Ground-state bootstrap of a soft mode with three components

On the whole of ℝ³, with ħ = 1, H = ½(p_x² + p_y² + p_z²) + V and
  V = −0.25(x² + y² + z²) − (x² + y² + z²)² + 3(x²y² + x²z² + y²z²) + 0.5(x² + y² + z²)³ − 3xy + 2xyz.
Bound the ground energy E₀ on both sides.

Bounds, including derived ones, are rounded outwards (lower ones down, upper ones up). Widths and growth factors come from the printed numbers.

Expanded, V = 0.5x⁶ + 1.5x⁴y² + 1.5x⁴z² + 1.5x²y⁴ + 3x²y²z² + 1.5x²z⁴ + 0.5y⁶ + 1.5y⁴z² + 1.5y²z⁴ + 0.5z⁶ − x⁴ + x²y² + x²z² − y⁴ + y²z² − z⁴ + 2xyz − 0.25x² − 3xy − 0.25y² − 0.25z². The ground state is invariant under (x, y) → (−x, −y) and (x, y) → (y, x). The partial derivatives of V are
  V_x = 3x⁵ + 6x³y² + 6x³z² + 3xy⁴ + 6xy²z² + 3xz⁴ − 4x³ + 2xy² + 2xz² + 2yz − 0.5x − 3y
  V_y = 3x⁴y + 6x²y³ + 6x²yz² + 3y⁵ + 6y³z² + 3yz⁴ + 2x²y − 4y³ + 2yz² + 2xz − 3x − 0.5y
  V_z = 3x⁴z + 6x²y²z + 6x²z³ + 3y⁴z + 6y²z³ + 3z⁵ + 2x²z + 2y²z − 4z³ + 2xy − 0.5z
Stationarity, ⟨[H, O]⟩ = 0, gives
  O = xp_x: ⟨p_x²⟩ = 3⟨x⁶⟩ + 6⟨x⁴y²⟩ + 6⟨x⁴z²⟩ + 3⟨x²y⁴⟩ + 6⟨x²y²z²⟩ + 3⟨x²z⁴⟩ − 4⟨x⁴⟩ + 2⟨x²y²⟩ + 2⟨x²z²⟩ + 2⟨xyz⟩ − 0.5⟨x²⟩ − 3⟨xy⟩
  O = zp_z: ⟨p_z²⟩ = 3⟨x⁴z²⟩ + 6⟨x²y²z²⟩ + 6⟨x²z⁴⟩ + 3⟨y⁴z²⟩ + 6⟨y²z⁴⟩ + 3⟨z⁶⟩ + 2⟨x²z²⟩ + 2⟨y²z²⟩ − 4⟨z⁴⟩ + 2⟨xyz⟩ − 0.5⟨z²⟩
  O = p_z: 3⟨x⁴z⟩ + 6⟨x²y²z⟩ + 6⟨x²z³⟩ + 3⟨y⁴z⟩ + 6⟨y²z³⟩ + 3⟨z⁵⟩ + 2⟨x²z⟩ + 2⟨y²z⟩ − 4⟨z³⟩ + 2⟨xy⟩ − 0.5⟨z⟩ = 0
So E₀ = ⟨ε⟩, with ε = 2x⁶ + 6x⁴y² + 6x⁴z² + 6x²y⁴ + 12x²y²z² + 6x²z⁴ + 2y⁶ + 6y⁴z² + 6y²z⁴ + 2z⁶ − 3x⁴ + 3x²y² + 3x²z² − 3y⁴ + 3y²z² − 3z⁴ + 5xyz − 0.5x² − 6xy − 0.5y² − 0.5z².

Every state has ⟨O†O⟩ ≥ 0, and the ground state also has ⟨O†[H, O]⟩ ≥ 0, as O cannot lower its energy. For O = ∂_x + W, with a polynomial W, these are ⟨P⟩ ≥ 0 and ⟨N⟩ ≥ 0, where
  P = xV_x + W² − W_x, N = ½V_xx − 2WV_x + 0.5|∇W|², and likewise in the other variables.

From above:
  O = ∂_x + 4.1x − 0.5y − 0.3xz² + 0.1yz²: N₁ = 1.8x⁶z² − 0.6x⁵yz² + 3.6x⁴y²z² + 3.6x⁴z⁴ − 1.2x³y³z² − 1.2x³yz⁴ + 1.8x²y⁴z² + 3.6x²y²z⁴ + 1.8x²z⁶ − 0.6xy⁵z² − 1.2xy³z⁴ − 0.6xyz⁶ − 24.6x⁶ + 3x⁵y − 49.2x⁴y² − 51.6x⁴z² + 6x³y³ + 6.8x³yz² − 24.6x²y⁴ − 48x²y²z² − 23.4x²z⁴ + 3xy⁵ + 5.6xy³z² + 2.6xyz⁴ + 1.2xyz³ − 0.4y²z³ + 40.3x⁴ − 4x³y − 7.4x²y² − 7.52x²z² + 2xy³ + 0.18xyz² + 1.5y⁴ + 3.62y²z² + 1.55z⁴ − 16.4xyz + 2y²z − 1.9x² + 24.1xy − 2y² − 0.28z² + 8.28
  O = ∂_y − 0.5x + 4.1y + 0.1xz² − 0.3yz²: N₂ = −0.6x⁵yz² + 1.8x⁴y²z² − 1.2x³y³z² − 1.2x³yz⁴ + 3.6x²y⁴z² + 3.6x²y²z⁴ − 0.6xy⁵z² − 1.2xy³z⁴ − 0.6xyz⁶ + 1.8y⁶z² + 3.6y⁴z⁴ + 1.8y²z⁶ + 3x⁵y − 24.6x⁴y² + 6x³y³ + 5.6x³yz² − 49.2x²y⁴ − 48x²y²z² + 3xy⁵ + 6.8xy³z² + 2.6xyz⁴ − 24.6y⁶ − 51.6y⁴z² − 23.4y²z⁴ − 0.4x²z³ + 1.2xyz³ + 1.5x⁴ + 2x³y − 7.4x²y² + 3.62x²z² − 4xy³ + 0.18xyz² + 40.3y⁴ − 7.52y²z² + 1.55z⁴ + 2x²z − 16.4xyz − 2x² + 24.1xy − 1.9y² − 0.28z² + 8.28
  O = ∂_z + 4z + 0.3x²z − 0.2xyz + 0.3y²z: N₃ = −1.8x⁶z² + 1.2x⁵yz² − 5.4x⁴y²z² − 3.6x⁴z⁴ + 2.4x³y³z² + 2.4x³yz⁴ − 5.4x²y⁴z² − 7.2x²y²z⁴ − 1.8x²z⁶ + 1.2xy⁵z² + 2.4xy³z⁴ + 1.2xyz⁶ − 1.8y⁶z² − 3.6y⁴z⁴ − 1.8y²z⁶ − 25.2x⁴z² + 0.8x³yz² − 50.4x²y²z² − 45.6x²z⁴ + 0.8xy³z² − 1.6xyz⁴ − 25.2y⁴z² − 45.6y²z⁴ − 24z⁶ − 1.2x³yz + 0.8x²y²z − 1.2xy³z + 1.545x⁴ − 0.06x³y + 3.11x²y² − 6.5x²z² − 0.06xy³ − 0.44xyz² + 1.545y⁴ − 6.5y²z² + 39.5z⁴ − 16xyz + 2.2x² − 0.8xy + 2.2y² − 2z² + 7.75
  −ε − 0.102N₁ − 0.102N₂ − 0.102N₃ + 0.019V_z = 0.5092x⁶ − 0.612x⁵y + 1.5276x⁴y² + 1.8336x⁴z² − 1.224x³y³ − 1.3464x³yz² + 1.5276x²y⁴ + 2.9328x²y²z² + 1.038x²z⁴ − 0.612xy⁵ − 1.3464xy³z² − 0.3672xyz⁴ + 0.5092y⁶ + 1.8336y⁴z² + 1.038y²z⁴ + 0.448z⁶ + 0.057x⁴z + 0.1224x³yz + 0.0324x²y²z + 0.1548x²z³ + 0.1224xy³z − 0.2448xyz³ + 0.057y⁴z + 0.1548y²z³ + 0.057z⁵ − 1.42119x⁴ + 0.21012x³y − 1.80762x²y² − 1.9392x²z² + 0.21012xy³ + 0.00816xyz² − 1.42119y⁴ − 1.9392y²z² − 1.3452z⁴ − 0.166x²z − 0.0224xyz − 0.166y²z − 0.076z³ + 0.6734x² + 1.2032xy + 0.6734y² + 0.76112z² − 0.0095z − 2.47962
This is −3 plus a sum of squares, whose exact Gram blocks have sizes 9 and 8.
Hence E₀ ≤ 3.

Give weight 1 to x, y and z and weight 3 to each momentum. Both conditions, for all O up to a total weight, and stationarity, for products of two such O, form a semidefinite program in the moments. Its least and greatest ⟨H⟩ bound E₀, and its duals are checked exactly. The width between the bounds is relative to the zero-point energy, E₀ − min V ≈ 3.18.

constraints | free moments | lower | upper | width | seconds
⟨V⟩ with position moments only | 29 | −1.7543 | none | — | 0.04
weight 3, without ⟨O†[H, O]⟩ ≥ 0 | 28 | 1.16 | none | — | 0.07
weight 3 (23 operators) | 37 | 1.16 | 2.65 | 0.47 | 0.1
weight 4 (47 operators) | 85 | 1.344 | 1.66 | 0.099 | 0.8
weight 5 (86 operators) | 159 | 1.4215 | 1.491 | 0.022 | 4
weight 6 (150 operators) | 259 | 1.42679 | 1.4297 | 9.2×10⁻⁴ | 27

Trial states give E₀ ≤ 1.71 (Hartree product) and E₀ ≤ 1.42706 (24 oscillator states a variable). The bootstrap's upper bound passes the first at weight 4.

With constraints left out at weight 4, each bound's distance from the opposite end of the best interval, [1.42679, 1.42706], grows by the factor in brackets:

restriction | lower | upper
momenta appear in no product | 1.23 (×2.4) | 2.63 (×5.2)
no O above weight 3 mixes variables | 1.17 (×3.1) | 2.64 (×5.2)
⟨O†O⟩ only to weight 3 | 1.16 (×3.2) | 2.63 (×5.2)
no O of weight 4 acts on x or y | 1.16 (×3.2) | 2.64 (×5.2)
no O of weight 4 acts on z | 1.20 (×2.7) | 2.64 (×5.2)

The same constraints bound other means. The further columns are uncertified.

mean of | certified at weight 4 | a loose optimum at weight 3, without ⟨O†[H, O]⟩ ≥ 0 | Hartree product state
z | [−0.13, 0.06] | 0.039 | 0 within 10⁻⁴
x² | [0.27, 0.40] | 0.3889 | 0.26
z² | [0.22, 0.34] | 0.34 | 0.26
xy | [0.05, 0.18] | 0.15 | 0 within 10⁻⁴
y²z² | [0.057, 0.085] | 0.060 | 0.068
x⁴ | [0.22, 0.40] | 0.4109 | 0.19
p_x² | [0.92, 1.20] | 1.00 | 0.98

The loose optimum has ⟨x⁴⟩/⟨x²⟩² = 2.72, while the true ratio is in [1.3, 5.5]. The covariance of x and y is in [0.05, 0.18], so they are correlated. The harmonic approximation min V + ½Σω, with min V ≈ −1.754 and ω ≈ 1.35, 2.99, 4.37, gives 2.601, which is provably too high.